Euler–Rayleigh sums for a confined well in five dimensions

(a) A particle in five dimensions is kept in r < 1, with ∂ψ/∂n = −2ψ at r = 1. It has H = p² − λv, with ħ = 1 and v = 1/r. Enclose the coupling λ₁ above which it has a negative level with angular momentum ℓ = 2. Also bound the next such coupling λ₂ with the same symmetry.
(b) As in (a), with ℓ = 3.

Bounds are rounded outwards (lower ones down, upper ones up). Gaps and percentages come from the rounded numbers as printed.

(a) Writing ψ = r²Yf(r), with Y a spherical harmonic, makes f a radial function in 9 dimensions, with ∇²f = f″ + 8f′/r and weight r⁸. The wall sets f′(1) = −4f(1). The regular solution of −∇²f = λvf is Σ(−λ)ᵏfₖ, with f₀ = 1, and each rⁿ in vfₖ puts rⁿ⁺²/((n + 2)(n + 9)) into fₖ₊₁. With cₖ = fₖ(1) + fₖ′(1)/4, Σ(−λ)ᵏcₖ is entire of order ½ and equals Π(1 − λ/λⱼ). Newton's identities give sₖ = Σλⱼ⁻ᵏ, and sₖ^(−1/k) < λ₁ < sₖ₋₁/sₖ.

Order 1:
  f₁ = r/8
  c₁ = 5/32
  s₁ = c₁ = 5/32
so λ₁ ≥ 6.4.

Order 2:
  f₂ = r²/144
  c₂ = 1/96
  s₂ = c₁s₁ − 2c₂ = 25/1024 − 1/48 = 11/3072
so λ₁ ≥ 16.7 and λ₁ ≤ 43.7.

Order 3:
  f₃ = r³/4320
  c₃ = 7/17280
  s₃ = c₁s₂ − c₂s₁ + 3c₃ = 55/98304 − 5/3072 + 7/5760 = 217/1474560
so λ₁ ≥ 18.94 and λ₁ ≤ 24.34.

Order 4:
  f₄ = r⁴/190080
  c₄ = 1/95040
  s₄ = c₁s₃ − c₂s₂ + c₃s₁ − 4c₄ = 217/9437184 − 11/294912 + 7/110592 − 1/23760 = 3583/519045120
so λ₁ ≥ 19.5 and λ₁ ≤ 21.32.

So 19.50 ≤ λ₁ ≤ 21.32, a gap of 9.2% of λ₁ itself. Numerically (uncertified) λ₁ ≈ 19.776. On the same scale the lower bounds 6.40, 16.70, 18.94 and 19.50 miss it by 68%, 16%, 4.2% and 1.4%, and the upper bounds 43.70, 24.34 and 21.32 by 121%, 23% and 7.8%.

Removing the first term from s₃, which works best, gives λ₂ ≥ (217/1474560 − 1/21.32³)^(−1/3) ≥ 28.3, against about 42.5 (uncertified).

(b) Writing ψ = r³Yf(r), with Y a spherical harmonic, makes f a radial function in 11 dimensions, with ∇²f = f″ + 10f′/r and weight r¹⁰. The wall sets f′(1) = −5f(1). The regular solution of −∇²f = λvf is Σ(−λ)ᵏfₖ, with f₀ = 1, and each rⁿ in vfₖ puts rⁿ⁺²/((n + 2)(n + 11)) into fₖ₊₁. With cₖ = fₖ(1) + fₖ′(1)/5, Σ(−λ)ᵏcₖ is entire of order ½ and equals Π(1 − λ/λⱼ).

Order 1:
  f₁ = r/10
  c₁ = 3/25
  s₁ = c₁ = 3/25
so λ₁ ≥ 8.3.

Order 2:
  f₂ = r²/220
  c₂ = 7/1100
  s₂ = c₁s₁ − 2c₂ = 9/625 − 7/550 = 23/13750
so λ₁ ≥ 24.4 and λ₁ ≤ 71.8.

Order 3:
  f₃ = r³/7920
  c₃ = 1/4950
  s₃ = c₁s₂ − c₂s₁ + 3c₃ = 69/343750 − 21/27500 + 1/1650 = 89/2062500
so λ₁ ≥ 28.5 and λ₁ ≤ 38.8.

So 28.5 ≤ λ₁ ≤ 38.8, a gap of 34% of λ₁ itself. Numerically (uncertified) λ₁ ≈ 30.27. On the same scale the lower bounds 8.3, 24.4 and 28.5 miss it by 73%, 19% and 5.8%, and the upper bounds 71.8 and 38.8 by 137% and 28%.

Removing the first term from s₃, which works best, gives λ₂ ≥ (89/2062500 − 1/38.8³)^(−1/3) ≥ 33.7, against about 59.2 (uncertified).